Energy bounds for the spin-½ XXZ chain with bonds from the substitution A → AB, B → BBA

An infinite chain has spins Sₙ of length ½ (ħ = 1). A bond of type A adds SˣₙSˣₙ₊₁ + SʸₙSʸₙ₊₁ + 0.5 SᶻₙSᶻₙ₊₁ to H, and one of type B adds −0.5 (SˣₙSˣₙ₊₁ + SʸₙSʸₙ₊₁) − 0.25 SᶻₙSᶻₙ₊₁. The letters are those of the infinite word that A → AB, B → BBA generates. Bound the ground-state energy per site, e.

Bounds are rounded outwards (lower ones down, upper ones up). Gaps come from the printed bounds.

The word begins ABBBABBABBAABBBABBAABBBA. The letter counts transform by [[1, 1], [1, 2]], with leading eigenvalue (3 + √5)/2, so A and B have frequencies (3 − √5)/2 and (−1 + √5)/2. Counting longer words in the substituted ones gives theirs likewise. Share each term equally among the windows of three spins that hold it. H is the sum of the windows' operators, so e is at least the mean of their lowest levels.

bonds | frequency | operator | lowest level
AA | (5 − 2√5)/5 | 0.5 (Sˣ₁Sˣ₂ + Sʸ₁Sʸ₂) + 0.25 Sᶻ₁Sᶻ₂ + 0.5 (Sˣ₂Sˣ₃ + Sʸ₂Sʸ₃) + 0.25 Sᶻ₂Sᶻ₃ | −(1 + √33)/16 ≈ −0.4215
AB | (5 − √5)/10 | 0.5 (Sˣ₁Sˣ₂ + Sʸ₁Sʸ₂) + 0.25 Sᶻ₁Sᶻ₂ − 0.25 (Sˣ₂Sˣ₃ + Sʸ₂Sʸ₃) − 0.125 Sᶻ₂Sᶻ₃ | −0.3312
BA | (5 − √5)/10 | −0.25 (Sˣ₁Sˣ₂ + Sʸ₁Sʸ₂) − 0.125 Sᶻ₁Sᶻ₂ + 0.5 (Sˣ₂Sˣ₃ + Sʸ₂Sʸ₃) + 0.25 Sᶻ₂Sᶻ₃ | −0.3312
BB | (−5 + 3√5)/5 | −0.25 (Sˣ₁Sˣ₂ + Sʸ₁Sʸ₂) − 0.125 Sᶻ₁Sᶻ₂ − 0.25 (Sˣ₂Sˣ₃ + Sʸ₂Sʸ₃) − 0.125 Sᶻ₂Sᶻ₃ | (1 − √33)/32 ≈ −0.1483

So e ≥ −0.2783.

On four spins equal shares give −0.2786. Shares may depend on the word, if they still add up along the chain. These optimized and rounded ones do better:

bonds | frequency | operator | lowest level
AAB | (5 − 2√5)/5 | 0.45 (Sˣ₁Sˣ₂ + Sʸ₁Sʸ₂) + 0.05 Sᶻ₁Sᶻ₂ + 0.55 (Sˣ₂Sˣ₃ + Sʸ₂Sʸ₃) + 0.2 Sᶻ₂Sᶻ₃ − 0.25 (Sˣ₃Sˣ₄ + Sʸ₃Sʸ₄) − 0.1 Sᶻ₃Sᶻ₄ | −0.4611
ABA | (25 − 11√5)/10 | 0.25 Sᶻ₁Sᶻ₂ − 0.05 Sᶻ₂Sᶻ₃ + 0.25 Sᶻ₃Sᶻ₄ | −0.1375
ABB | −2 + √5 | 0.25 Sᶻ₁Sᶻ₂ − 0.2 (Sˣ₂Sˣ₃ + Sʸ₂Sʸ₃) − 0.1 Sᶻ₂Sᶻ₃ − 0.05 (Sˣ₃Sˣ₄ + Sʸ₃Sʸ₄) − 0.05 Sᶻ₃Sᶻ₄ | −0.1032
BAA | (5 − 2√5)/5 | −0.25 (Sˣ₁Sˣ₂ + Sʸ₁Sʸ₂) − 0.1 Sᶻ₁Sᶻ₂ + 0.55 (Sˣ₂Sˣ₃ + Sʸ₂Sʸ₃) + 0.2 Sᶻ₂Sᶻ₃ + 0.45 (Sˣ₃Sˣ₄ + Sʸ₃Sʸ₄) + 0.05 Sᶻ₃Sᶻ₄ | −0.4611
BAB | (−5 + 3√5)/10 | −0.25 (Sˣ₁Sˣ₂ + Sʸ₁Sʸ₂) − 0.1 Sᶻ₁Sᶻ₂ + Sˣ₂Sˣ₃ + Sʸ₂Sʸ₃ − 0.25 (Sˣ₃Sˣ₄ + Sʸ₃Sʸ₄) − 0.1 Sᶻ₃Sᶻ₄ | −0.5519
BBA | −2 + √5 | −0.05 (Sˣ₁Sˣ₂ + Sʸ₁Sʸ₂) − 0.05 Sᶻ₁Sᶻ₂ − 0.2 (Sˣ₂Sˣ₃ + Sʸ₂Sʸ₃) − 0.1 Sᶻ₂Sᶻ₃ + 0.25 Sᶻ₃Sᶻ₄ | −0.1032
BBB | (5 − 2√5)/5 | −0.05 (Sˣ₁Sˣ₂ + Sʸ₁Sʸ₂) − 0.05 Sᶻ₁Sᶻ₂ − 0.4 (Sˣ₂Sˣ₃ + Sʸ₂Sʸ₃) − 0.15 Sᶻ₂Sᶻ₃ − 0.05 (Sˣ₃Sˣ₄ + Sʸ₃Sʸ₄) − 0.05 Sᶻ₃Sᶻ₄ | −0.1711

So e ≥ −0.2640.

From above, cut the chain into blocks in symmetrized ground states, so that cut bonds average to zero. For example, open blocks have ground energies −0.625 for A, −0.188 for B, −0.991 for AAB, −1.271 for ABA, −0.845 for ABB, −0.750 for BAB and −0.455 for BBB. Optimized cuts give e ≤ −0.209 for blocks of up to 2 spins, −0.234 for 4, −0.238 for 6, −0.241 for 8, −0.2424 for 10, −0.2435 for 12 and −0.2439 for 14. With up to six, the main blocks are BAABB (30% of the spins), ABBAA (24%) and ABBA (17%). After 7 substitutions A and B become blocks of 610 and 987 spins that tile the chain with the frequencies of A and B. On them, matrix-product states of bond dimension 16 have energies of at most −150.77 and −243.51, so the mean energy over the mean length gives e ≤ −0.2468.

In the optimized lower bounds below, each window may pass to the next any operator on their common spins, which can beat the shares printed above. A gap is the distance to −0.2468, as a fraction of |e| ≈ 0.2468.

spins | words | equal shares | gap | optimized | gap | time
3 | 4 | −0.2783 | 13% | −0.2783 | 13% | 0.1 s
4 | 7 | −0.2786 | 13% | −0.264 | 7.0% | 0.3 s
5 | 10 | −0.265 | 7.4% | −0.2528 | 2.4% | 0.8 s
6 | 14 | −0.266 | 7.8% | −0.2517 | 2.0% | 2 s

Hence −0.2517 ≤ e ≤ −0.2468. The lower bound comes from the optimized windows of six spins in this table, by a separate certificate that is not printed.